How much frustration a ferromagnet on a six-coordinated tetragonal net survives, J = (−1, J₂, −1)

Spins 1/2 sit on an infinite six-coordinated tetragonal net. Its 3D cell has four sites (A1 to A4), and A4(0,0,1) is A4 shifted by (0,0,1) cells. Each cell's twelve bonds form three symmetry classes:
class 1, J₁ = −1: A1–A4, A1–A4(0,0,1), A2–A3, A2–A3(0,0,1) (making chains)
class 2, J₂ > 0: A1–A1(1,0,0), A2–A2(0,1,0), A3–A3(0,1,0), A4–A4(1,0,0) (making chains)
class 3, J₃ = −1: A1–A2, A1–A3(0,−1,0), A2–A4(1,0,1), A3–A4(1,1,0) (making chains)
H = Σ J Sᵢ·Sⱼ counts each bond once, with ħ = 1. Bound J₂*, the largest J₂ at which the fully polarized state is a ground state.

Bounds are rounded outwards (lower ones down, upper ones up), and a tiny safety margin can shift even round values. Gaps and percentages come from the printed bounds.

Let p₁, p₂, p₃ average the singlet projector Π = 1/4 − S·S by class. A cell's energy exceeds the polarized state's by 4p₁ − 4J₂p₂ + 4p₃. Three spins obey aΠ₁₂ + bΠ₂₃ ≥ Π₁₃/(1/a + 1/b) for a, b > 0, like conductances in series. The path A1–A3(0,−1,0)–A4(1,0,0)–A1(1,0,0) spans a class-2 bond. Sharing each ferromagnetic coupling among that path's symmetry copies gives 1 to its one class-1 bond and 1/2 to each of its two class-3 bonds. So J₂* ≥ 1/(1 + 2 × 2) = 1/5.

To test magnons of long wavelength, tilt the spins by small angles proportional to u = 0, 1, 2, 0 on A1, A2, A3, A4, growing by 0, 3 and 0 per cell along the axes. A bond's Π is then proportional to (Δu)², and by class Σ(Δu)² is 2 × 1² = 2, 2 × 3² = 18 and 4 × 1² = 4. So J₂* ≤ (2 + 4)/18 = 1/3 < 0.334.

This optimized state lies below the polarized one for J₂ over its entry, by interval arithmetic.
state | J₂* ≤
16 unentangled spins, repeated by (2,−2,0) (1,1,0) (0,0,1), with p₂ = 0.25 | 0.383
A search for compact bound states of two, three or four magnons found none that beats one magnon.

Spread the coefficients of 4p₁ − 4J₂p₂ + 4p₃ over a cluster to make an operator W, perhaps with added terms whose weights cancel over equivalent places. If W ≥ 0, then summing its symmetry copies shows that no state lies below the polarized one, so J₂* ≥ J₂. Here are six of 50 clusters tried with tuned weights, each the best trade-off of bound and simplicity in its size range, except V, picked as a weaker contrast:
I, A1 with two of its six neighbours and two further sites: A1, A2, A3(0,−1,0), A3, A2(0,−1,0)
II, a square with four of its 15 neighbours: A1, A2, A3, A3(0,−1,0), A1(1,0,0), A4(1,0,0), A4, A4(1,0,1)
III, a hexagon with five of its 20 neighbours: A1, A2, A3, A2(0,0,−1), A4(1,0,0), A4, A3(0,−1,0), A1(1,0,0), A1(0,0,−1), A2(0,−1,−1), A4(1,0,1)
IV, a hexagon with seven of its 20 neighbours: A1, A2, A3, A2(0,0,−1), A4(1,0,0), A4, A3(0,−1,0), A1(1,0,0), A1(0,0,−1), A2(0,−1,−1), A2(0,−1,0), A4(1,0,1), A4(0,0,1)
V, a class-2 bond with nine of its ten neighbours and two further sites: A1, A1(1,0,0), A1(−1,0,0), A2, A3(0,−1,0), A4(1,0,0), A4(1,0,1), A4, A4(0,0,1), A2(1,0,0), A3(1,−1,0), A2(−1,0,0), A3(−1,−1,0)
VI, a hexagon with eight of its 22 neighbours: A1, A2, A3, A2(0,0,−1), A1(0,0,−1), A4, A3(0,−1,0), A4(1,0,0), A1(1,0,0), A2(0,−1,−1), A2(0,−1,0), A1(1,0,−1), A3(0,−1,−1), A4(1,0,1)
The table has the best J₂ at which a search by Newton's method certified each, to 0.001, with the number of free weights in brackets.
cluster | sites | equal weights | tuned weights | added pair terms | added four-site terms | gap relative to 0.334 | seconds
I | 5 | 0.199 | none free | none free | none free | 40% | <0.1
II | 8 | 0.241 | 0.262 (8) | 0.267 (17) | 0.280 (92) | 16% | 1
III | 11 | 0.229 | 0.279 (14) | 0.283 (40) | not run | 15% | 11
IV | 13 | 0.230 | 0.284 (18) | 0.289 (61) | not run | 13% | 42
V | 13 | 0.118 | 0.199 (7) | 0.278 (22) | not run | 17% | 16
VI | 14 | 0.256 | 0.285 (9) | 0.290 (31) | not run | 13% | 29

At J₂ = 0.28, number the sites of VI from 1 to 14 and share out these weights evenly:
Π, class 1, total 4: 1.1 over 1–6, 3–4; 0.9 over 2–3, 5–6; 1.1 over 7–10, 8–9; 0.4 over 7–11, 8–12; 0.5 over 9–14, 10–13
Π, class 2, total −1.12: −0.42 over 1–9, 4–10; −0.1 over 2–11, 5–12; −0.6 over 3–7, 6–8
Π, class 3, total 4: 0.9 over 1–2, 4–5; 1.7 over 1–7, 4–8; 0.3 over 2–14, 5–13; 1.1 over 7–8
Interval Cholesky factorization proves W ≥ 0.016 outside the polarized multiplet, where it vanishes, so J₂* ≥ 0.28. The table's 0.285 comes from a separate certificate at that J₂, with the weights tuned to seven decimals.

The best lower bound is the table's entry for VI with added pair terms, whose certificate isn't printed. So 0.290 ≤ J₂* ≤ 0.334. Cluster VI closes 67% of the distance from 0.2 to 0.334. No state tried beats the single magnon's 0.334, but the bounds leave room for one.